Quantum Max Cut on a triangulated polyhedron with 12 vertices

On 12 qubits, hᵢⱼ = (1 − SWAPᵢⱼ)/2 projects on a singlet. Bound the top eigenvalue λ of Σ hᵢⱼ over the 30 edges 1–2, 1–4, 1–7, 2–3, 2–4, 2–5, 2–6, 2–7, 3–4, 3–5, 4–5, 4–7, 4–8, 5–6, 5–8, 5–11, 6–7, 6–10, 6–11, 6–12, 7–8, 7–10, 8–9, 8–10, 8–11, 9–10, 9–11, 10–11, 10–12, 11–12.

Bounds are rounded outwards (lower ones down, upper ones up). Percentages come from the printed bounds, and the share of λ that the matching achieves is rounded down.

Any state's score bounds λ from below. A maximum cut, {1,3,5,7,9,11,12} | {2,4,6,8,10}, misses 1–7, 2–4, 2–6, 3–5, 4–8, 5–11, 6–10, 8–10, 9–11, 11–12, and scores 20/2 as a product state. Singlets on the matching 1–4, 2–3, 5–11, 6–12, 7–10, 8–9 leave 1/4 on the other edges, and score 6 + 24/4 = 12.

From above, a star of d edges has Σh ≤ (d+1)/2, so the positive parts of 2⟨h⟩ − 1 form a fractional matching. Its dual, yᵢ + yⱼ ≥ 1 with y = 1/2 on every vertex, gives λ ≤ (30 + 6)/2 = 18.

Squares of Hermitian operators are nonnegative, and expand by h² = h and {hᵢⱼ, hᵢₖ} = (hᵢⱼ + hᵢₖ − hⱼₖ)/2. Images are under the 8 symmetries generated by (1 3)(5 7)(10 11), (2 4)(6 8)(9 12) and (1 9 3 12)(2 10 4 11)(5 6 7 8).
  (7 − 4(h₁,₂ + h₁,₄ + h₁,₇))² = 49 − 24(h₁,₂ + h₁,₄ + h₁,₇) − 8(h₂,₄ + h₂,₇ + h₄,₇), weight 5, 4 images
  (7 − 3(h₁,₂ + h₂,₃ + h₂,₆) − 2(h₂,₄ + h₂,₅ + h₂,₇))² ≤ 49 − 15(h₁,₂ + h₂,₃ + h₂,₆) − 11(h₂,₄ + h₂,₅ + h₂,₇) − 3(h₁,₄ + h₁,₇ + h₃,₄ + h₃,₅ + h₅,₆ + h₆,₇) − 2(h₄,₅ + h₄,₇) (non-edges dropped), weight 8, 4 images
  (3 − (h₁,₇ + h₂,₇ + h₄,₇ + h₆,₇ + h₇,₈ + h₇,₁₀))² ≤ 9 − 2.5(h₁,₇ + h₂,₇ + h₄,₇ + h₆,₇ + h₇,₈ + h₇,₁₀) − 0.5(h₁,₂ + h₁,₄ + h₂,₄ + h₂,₆ + h₄,₈ + h₆,₁₀ + h₈,₁₀) (non-edges dropped), weight 48, 4 images
The weighted sum is ≥ 0, with constant 4×5×49 + 4×8×49 + 4×48×9 = 4276. Dropping non-edges, each coefficient of −h should reach 288:
  8 edges like 1–2: 5×24 + 8×15 + 8×3 + 48×0.5 = 288
  1–7, 3–5, 6–12, 8–9: 5×24 + 2×8×3 + 48×2.5 = 288
  2–4, 10–11: 2×5×8 + 2×8×11 + 2×48×0.5 = 304
  8 edges like 2–5: 5×8 + 8×11 + 8×2 + 48×2.5 + 48×0.5 = 288
  2–6, 4–8, 5–11, 7–10: 8×15 + 2×48×0.5 + 48×2.5 = 288
  5–6, 5–8, 6–7, 7–8: 2×8×3 + 2×48×2.5 = 288
So λ ≤ 4276/288 < 14.8473.

Diagonalization certifies 13.3706 ≤ λ ≤ 13.3707. Measured from the lower end, the stars are 35% off and these squares 11%. At level k of a hierarchy, a semidefinite program finds the best sum of squares of degree-k polynomials in Paulis or swaps:
  Pauli level 1 (15 moments): λ ≤ 17.2181, 29% off
  swap level 1 (243 moments): λ ≤ 13.6910, 2.4% off
  Pauli level 2 (243 moments, 0.2 s): λ ≤ 13.5953, 1.7% off

Uncertified ⟨h⟩ at swap level 1 (in brackets, the top eigenstate), for one edge of each symmetry class: 0.62 (0.62) on 1–2, 0.51 (0.54) on 1–7, 0.08 (0.12) on 2–4, 0.31 (0.19) on 2–5, 0.50 (0.61) on 2–6, 0.52 (0.52) on 5–6.

Total spin 6 scores 0. For each lower total spin S, the top eigenvalue, and its bound from swap level 1 with ⟨hS²⟩ = S(S+1)⟨h⟩ imposed:
  S = 5, irrep [11,1], dimension 12 − 1 = 11: x/2 ≈ 4.169, where x³ − 16x² + 73x − 76 = 0; bound 4.268
  S = 4, irrep [10,2], dimension 66 − 12 = 54: 7.494; bound 7.720
  S = 3, irrep [9,3], dimension 220 − 66 = 154: 10.041; bound 10.376
  S = 2, irrep [8,4], dimension 495 − 220 = 275: 12.094; bound 12.309
  S = 1, irrep [7,5], dimension 792 − 495 = 297: 13.097; bound 13.402
  S = 0, irrep [6,6], dimension 924 − 792 = 132: 13.371; bound 13.684
Only S = 0 and 1 have bounds reaching λ.

By the printed squares alone, the matching achieves 12/14.8473 ≥ 80.8% of λ.